Bounds on ground-state correlations in the extended Hubbard model on the tetramerized chain at n = 3/4

Spin-½ electrons move on an infinite one-dimensional lattice with sites A, B, C and D in each cell. Each cell's bonds, with the far end's cell offset in brackets, are of three types:
  α (in tetramers): A–B, C–D, with t = 1, V = 2
  β (in tetramers): B–C, with t = 1, V = 2
  γ (between tetramers): D–A(1), with t = 0.8, V = 1.6
Each site has two bonds.

  H = Σ_bonds [−t T_ij + V n_i n_j] + Σ_sites U d_i,

with T_ij = Σ_σ (c†_iσ c_jσ + h.c.), n_i = n_i↑ + n_i↓ and d_i = n_i↑ n_i↓. Here U = 4. There are n = 3/4 electrons per site, or 3 per cell, and e is the ground-state energy per site. What can be proved about ⟨d(B0)⟩ and ⟨S(B0)·S(C0)⟩, with S_i the spin at i, and about other local means, in any ground state averaged over the translations and point symmetries of H? Sites are named by position, so B1 is site B of cell 1.

Bounds and proved ranges are rounded outwards (lower ends down, upper ends up). Percentages and ratios come from the printed numbers.

Averaging also over spin rotations changes none of the means bounded here. The state's expectation values (moments) have the given density, and obey four more kinds of constraint. Minimizing and maximizing a mean over all symmetric moments that do so is a semidefinite program, whose dual certifies the range.

Positivity: ⟨O†O⟩ ≥ 0 for every O on one bond, and for all linear combinations of the following. Operators are taken from windows: those of radius 0 to 4, counted in bonds, around the site B0 hold 1, 3, 5, 7 and 9 sites. The largest supplies c_i; b_i. That of radius 2 supplies S_i; {n_i, n_i²}; c_i c_i; c†_i c_j; c_i c_j; ñ_i c_j; S_i c_j; c†_i c_j c_j; S_i S_j; S_i c_l; ñ_i c_l. Here a pair i, j is a bond; l is two bonds from i; ñ_i = n_i − 1; b_iσ = (2n_i,−σ − 1)c_iσ. Adjoints and all spin components are included. Positivity is also imposed for all O on the sites A0 B0 C0 and C0 D0 A1. These involve 767 moments and give e ≥ −0.0159.

Energy: a ground state lies below every trial state. Uncorrelated sites, filled at random so as to minimize just the on-site terms, have energy 1.06875. A Hartree–Fock state in a doubled cell (local spins up to 0.27, hardly any net spin) gives e ≤ 0.1286. Matrix-product states of bond dimension 16, 40 and 100 give e ≤ 0.0504, 0.0472 and 0.0466. So the moments' energy is held below 0.0466.

Stationarity: ⟨[H, O]⟩ = 0 for every number-conserving O. A search among O of low degree gave 23 independent equations with no new moments, raising the bound to −0.0149. An example follows. We write X_ij = Σ_σ (c†_iσ c_jσ + h.c.) n_i,−σ.
O = Σ_σ c†_iσ c_jσ − h.c., with i = B1, j = A1, gives after merging equivalent terms
  −2⟨n(A1)⟩ + 2⟨n(B1)⟩ − 2⟨X(A1,B1)⟩ + 2⟨X(B1,A1)⟩ − ⟨T(A1,C1)⟩ + 0.8⟨T(D0,B1)⟩ + 2⟨n(C1) T(A1,B1)⟩ − 1.6⟨n(D0) T(A1,B1)⟩ = 0.
From the best trial state's unrounded means these terms are about −1.54, 1.46, −0.68, 0.85, −0.42, 0.25, 1.37 and −1.29, which cancel to two decimals. Without stationarity, the moments found at the lowest and highest ⟨d(B0)⟩ make it −0.85 and 0.98.

Stability: the state is a ground state of H − μN for some chemical potential μ, so ⟨O†[H − μN, O]⟩ ≥ 0. This is imposed for linear combinations of one-site operators from the window of radius 2. Since μ is unknown, they have to conserve N. For Hermitian O it is the sum rule ⟨[O, [H, O]]⟩ ≥ 0:
  O = d(B0) gives ⟨X(B0,A0)⟩ + ⟨X(B0,C0)⟩ ≥ 0;
  O = n(B0) gives ⟨T(A0,B0)⟩ + ⟨T(B0,C0)⟩ ≥ 0.

The table has the proved ranges as constraints are added, and then as some are weakened again.
constraints | ⟨d(B0)⟩ | ⟨S(B0)·S(C0)⟩ | seconds
single bonds and energy | 0.000 to 0.436 | −0.670 to 0.165 | 0.1
positivity and energy | 0.018 to 0.212 | −0.348 to 0.021 | 2
+ stationarity | 0.043 to 0.157 | −0.273 to 0.003 | 2
+ stability | 0.043 to 0.157 | −0.273 to 0.003 | 2
all four, with the mean-field ceiling 0.1286 | 0.018 to 0.195 | −0.342 to 0.075 | 2
no energy ceiling | 0.000 to 0.593 | −0.561 to 0.228 | 2
no energy ceiling and no stability | 0.000 to 0.703 | −0.562 to 0.231 | 2
For ⟨d(B0)⟩, stationarity narrows the range by 41%. With no ceiling it is 5.2 times as wide, and there stability cuts 16% of the range. For ⟨S(B0)·S(C0)⟩, stationarity narrows the range by 25%. With no ceiling it is 2.9 times as wide.

With all constraints, and P_ij = c†_i↑ c†_i↓ c_j↓ c_j↑ + h.c., the proved ranges are these, beside uncertified values.
mean | bonds apart | proved range | best trial state | mean field
⟨n(A0)⟩ | 0 | 0.688 to 0.843 | 0.770 | 0.779
⟨n(B0)⟩ | 0 | 0.657 to 0.812 | 0.730 | 0.721
⟨d(B0)⟩ | 0 | 0.043 to 0.157 | 0.105 | 0.122
⟨d(A0)⟩ | 0 | 0.033 to 0.155 | 0.082 | 0.078
⟨T(D0,A1)⟩ | 1 | 0.498 to 1.364 | 0.940 | 0.810
⟨T(B0,C0)⟩ | 1 | 0.668 to 1.367 | 1.090 | 1.121
⟨T(A0,B0)⟩ | 1 | 0.884 to 1.309 | 1.137 | 1.134
⟨T(D0,B1)⟩ | 2 | −0.025 to 0.565 | 0.315 | 0.261
⟨S(B0)·S(C0)⟩ | 1 | −0.273 to 0.003 | −0.135 | −0.097
⟨S(D0)·S(A1)⟩ | 1 | −0.347 to 0.046 | −0.171 | −0.135
⟨S(A0)·S(B0)⟩ | 1 | −0.239 to −0.069 | −0.176 | −0.137
⟨S(A0)·S(C0)⟩ | 2 | −0.176 to 0.064 | −0.043 | −0.039
⟨n(A0) n(B0)⟩ | 1 | 0.282 to 0.425 | 0.363 | 0.372
⟨n(D0) n(A1)⟩ | 1 | 0.233 to 0.588 | 0.454 | 0.525
⟨n(B0) n(C0)⟩ | 1 | 0.188 to 0.477 | 0.317 | 0.311
⟨P(D0,A1)⟩ | 1 | −0.061 to 0.182 | 0.073 | 0.082

The sign of the spin correlation is antiferromagnetic for ⟨S(A0)·S(B0)⟩, and left open for ⟨S(B0)·S(C0)⟩, ⟨S(D0)·S(A1)⟩ and ⟨S(A0)·S(C0)⟩. The ranges exclude none of the mean-field values. The energy itself is known to 6.0% of the 1.0222 gained over the uncorrelated sites: −0.0149 ≤ e ≤ 0.0466.